Ground state of 28 particles with the Yukawa repulsion exp(−r)/r on a ring torus

28 identical classical particles lie on the torus (ρ − 1.25)² + z² = 1 (ρ is the distance from the z axis). Each of the 378 pairs adds v = exp(−r)/r, with r the straight-line distance. Enclose the lowest energy E₀ over all configurations.

Bounds are rounded outwards (lower ones down, upper ones up). Gaps come from the printed bounds, and shares of the gap are rounded so that they add up.

The tangent in r² at r = 3.24 gives v ≥ 0.037713 − 0.0024412r² (rounded outwards). All points lie in a ball of squared radius 5.0625, so Σ_pairs r² ≤ 3969, and E₀ ≥ 4.5. A regular 28-gon at ρ = 2.25 has the distances 0.504, 1.001, 1.486, 1.952, 2.394, 2.806, 3.182, 3.518, 3.81, 4.054, 4.247, 4.387, 4.472, 4.5. Unrounded, they give v = 1.199, 0.3669, 0.1522, 0.07269, 0.03811, 0.02155, 0.01304, 0.008428, 0.005811, 0.004279, 0.003367, 0.002835, 0.002556, 0.002469, so E₀ ≤ 53.0.

The best of 600 numerical descents (point group D4), with its particles grouped by place on the meridian, and with distances and energies from the unrounded positions:
particles | ρ | z | azimuths φ (°) | nearest r | Σv within
4 | 1.184 | 0.998 | 0 90 180 270 | 1.223 | 0.527
4 | 1.849 | 0.801 | 42 132 222 312 | 1.239 | 0.125
4 | 2.173 | 0.385 | 76 166 256 346 | 1.223 | 0.066
4 | 2.25 | 0 | 18 108 198 288 | 1.239 | 0.057
4 | 2.173 | −0.385 | 49 139 229 319 | 1.223 | 0.066
4 | 1.849 | −0.801 | 83 173 263 353 | 1.239 | 0.125
4 | 1.184 | −0.998 | 35 125 215 305 | 1.223 | 0.527
Pairs between rows add 20.903. The total, verified and rounded up, gives E₀ ≤ 22.40.

Let K(x, x′) = Σ_m K_m(s, s′) cos m(φ − φ′), s being the place on the meridian. If each K_m is a positive semidefinite form in a few functions of s, then Σ_ij K, with i = j included, is a sum of squares. Subtracting it and sharing the one-body terms among the pairs gives E₀ ≥ 378 min [v − 2K(x, x′) + W(x) + W(x′)] with W = −K(x, x)/27. With functions adapted to the trial configuration above, a semidefinite program picks K at sampled positions, and the minimum is then bounded rigorously on small cells that cover all positions. Its dual, the relaxed optimum, is a pair distribution that no configuration need have. The table gives its (uncertified) particle count and mean z in zones cut midway between the rows above, omitting zones with under 0.01 and merging neighbours whose means nearly coincide. Gaps are relative to 28a|v′(a)| = 15.0, with a = 1.22 the median nearest distance.
functions for m = 0, 1, … | relaxed optimum | lower bound | gap | seconds
4 3 2 1 | 1.88 at 0.98, 12.1 at 0.53, 0.06 at −0.08, 11.54 at −0.53, 0.54 at −0.73, 1.88 at −0.98 | 15.33 | 47% | 6.9
6 4 3 3 2 1 | 3.05 at 0.98, 4.24 at 0.87, 4.36 at 0.32, 4.76 at −0.03, 4.61 at −0.32, 3.66 at −0.89, 3.32 at −0.99 | 19.93 | 16% | 7.9
9 7 5 4 4 3 2 1 1 | 3.7 at 0.98, 4.27 at 0.8, 3.69 at 0.43, 4.8 at ≈0, 3.3 at −0.44, 4.5 at −0.78, 3.74 at −0.98 | 21.96 | 2.9% | 7.9
12 11 9 7 7 6 5 4 3 2 2 1 | 4.08 at 0.99, 3.09 at 0.78, 6.28 at 0.43, 1.26 at −0.02, 5.96 at −0.43, 3.2 at −0.77, 4.13 at −0.99 | 22.27 | 0.87% | 18
13 12 11 10 8 8 7 6 5 4 3 3 2 1 1 | 3.9 at 0.99, 3.44 at 0.78, 6.05 at 0.42, 1.38 at −0.02, 5.88 at −0.42, 3.48 at −0.79, 3.87 at −0.99 | 22.28 | 0.80% | 23

A harmonic costs nothing on a thin ring where its own sum vanishes. On the trial's first row of 4, the unrounded angles give Σ_ij cos m(φ − φ′) = 0, 0, 0, 16, 0, 0, 0, 16, 0, 0, 0, 16, 0, 0 for m = 1 to 14. Of the best kernel's gap of 0.12 (with shares from unrounded values), 23% is the trial's Σ_ij K, led by m = 4 (13%), m = 8 (6%) and m = 0 (4%). Passing from sampled positions to whole cells loses 29%, and the rest is pairs above the minimum.

In all, 22.28 ≤ E₀ ≤ 22.40, a gap of 0.80% against the tangent's 119%.